Critical couplings of the finite-range well r, from Birman–Schwinger traces

In the continuum in three dimensions, H = −∇² − g v(r) (ħ = 1, mass ½), with v(r) = r for r < 1 and v = 0 beyond. Bound states with ℓ = 3 appear at couplings g₁ < g₂ < …. Bound the first two from the sums Tₙ = Σⱼ gⱼ⁻ⁿ, then repeat for ℓ = 4 and for ℓ = 5.

Bounds are rounded outwards (lower ones down, upper ones up). Percentages come from the printed numbers.

At zero energy the radial function is r³f, with f″ + 8f′/r = −g v f and f(0) = 1. It joins 1/r⁴ at r = 1 when the Jost function D(g) = f(1) + f′(1)/7 vanishes. In f = Σ(−g)ⁿfₙ, with f₀ = 1, the step from v fₙ to fₙ₊₁ turns r^p into r^(p+2)/((p + 2)(p + 9)). With D = Σ(−g)ⁿdₙ, so that dₙ₊₁ = ∫₀¹ r v fₙ dr/7:

v f₀ = r
f₁ = r³/30
d₁ = 1/21 ≈ 0.04761905
v f₁ = r⁴/30
f₂ = r⁶/2340
d₂ = 1/1260 ≈ 0.0007936508
v f₂ = r⁷/2340
f₃ = r⁹/336960
d₃ = 1/147420 ≈ 6.783340×10⁻⁶
v f₃ = r¹⁰/336960
f₄ = r¹²/76826880
d₄ = 1/28304640 ≈ 3.532990×10⁻⁸
d₅ = 1/8066822400, d₆ = 1/3194461670400

Decimals are shown rounded, and later steps use unrounded values. D is the determinant Π(1 − g/gⱼ) of a positive kernel, so T₁ = d₁, T₂ = d₁T₁ − 2d₂, and so on by Newton's identities:

T₂ = 1/441 − 1/630 = 1/1470 ≈ 0.0006802721
T₃ = 1/30870 − 1/26460 + 1/49140 = 1/66885 ≈ 0.00001495104
T₄ = 1/1404585 − 1/1852200 + 1/3095820 − 1/7076160 = 53/149822400 ≈ 3.537522×10⁻⁷
T₅ ≈ 8.531404×10⁻⁹, T₆ ≈ 2.069105×10⁻¹⁰

Positivity means Tₙ^(−1/n) < g₁ < Tₙ₋₁/Tₙ. By Bonferroni's inequalities, the first zero of D cut off at order n is a lower bound for odd n and an upper one for even n. A validated node count gives 41.12671 < g₁ < 41.12672, and brackets give each printed bound's relative error, from the middle of that interval.

n | Tₙ^(−1/n) | Tₙ₋₁/Tₙ | zero at order n
1 | 21.0 (49%) | none | 21.0 (49%)
2 | 38.3 (6.9%) | 70.0 (70%) | none
3 | 40.59 (1.3%) | 45.5 (11%) | 35.8 (13%)
4 | 41.00 (0.31%) | 42.3 (2.9%) | 43.3 (5.3%)
5 | 41.095 (0.077%) | 41.47 (0.83%) | 40.96 (0.41%)
6 | 41.1184 (0.020%) | 41.24 (0.28%) | 41.140 (0.032%)

Four traces also define a 2×2 Ritz problem, (T₁ − gT₂)(T₃ − gT₄) = (T₂ − gT₃)², or g² − 390g + 14560 = 0. Its roots G₁ ≈ 41.8171 and G₂ ≈ 348.18 give g₁ ≤ 41.82, 1.7 times closer than T₃/T₄, and g₂ ≤ 349. Taking G₂⁻⁴ ≈ 6.80×10⁻¹¹ out of T₄ raises that trace's bound from 41.0039 to g₁ ≥ 41.0058, which removes 1.5% of its error. Taking G₁⁻² ≈ 0.00057186 out of T₂ gives g₂ ≥ 96, which is 24% below the node count's g₂ ≈ 126.25.

For ℓ = 4, the divisor is (p + 2)(p + 11) and D = f(1) + f′(1)/9:
v f₀ = r
f₁ = r³/36
d₁ = 1/27 ≈ 0.03703704
v f₁ = r⁴/36
f₂ = r⁶/3240
d₂ = 1/1944 ≈ 0.0005144033
v f₂ = r⁷/3240
f₃ = r⁹/524880
d₃ = 1/262440 ≈ 3.810395×10⁻⁶
d₄ = 1/56687040
T₂ = 1/729 − 1/972 = 1/2916 ≈ 0.0003429355
T₃ = 1/78732 − 1/52488 + 1/87480 = 1/196830 ≈ 5.080526×10⁻⁶
T₄ = 1/5314410 − 1/5668704 + 1/7085880 − 1/14171760 = 7/85030560 ≈ 8.232334×10⁻⁸
Then g² − 540g + 29160 = 0, so 59.03 ≤ g₁ ≤ 60.9 and, from T₂, 117 ≤ g₂ ≤ 480.

For ℓ = 5, the divisor is (p + 2)(p + 13) and D = f(1) + f′(1)/11:
v f₀ = r
f₁ = r³/42
d₁ = 1/33 ≈ 0.03030303
v f₁ = r⁴/42
f₂ = r⁶/4284
d₂ = 1/2772 ≈ 0.0003607504
v f₂ = r⁷/4284
f₃ = r⁹/771120
d₃ = 1/424116 ≈ 2.357845×10⁻⁶
d₄ = 1/101787840
T₂ = 1/1089 − 1/1386 = 1/5082 ≈ 0.0001967729
T₃ = 1/167706 − 1/91476 + 1/141372 = 1/475167 ≈ 2.104523×10⁻⁶
T₄ = 1/15680511 − 1/14087304 + 1/13995828 − 1/25446960 = 73/2927028720 ≈ 2.493997×10⁻⁸
Then g² − 714g + 52360 = 0, so 79.57 ≤ g₁ ≤ 83.0 and, from T₃, 141 ≤ g₂ ≤ 632.

In these two cases node counts give g₁ ≈ 59.343 and 80.196, and g₂ ≈ 159.41 and 195.37, so g₂/g₁ goes from 3.07 to 2.69 and 2.44. Bargmann's 1/T₁ now falls short of g₁ by 55% and 59%, and T₂^(−1/2) by 9.0% and 11%. Since 83.0 < 96, the first ℓ = 5 level binds before the second ℓ = 3 level.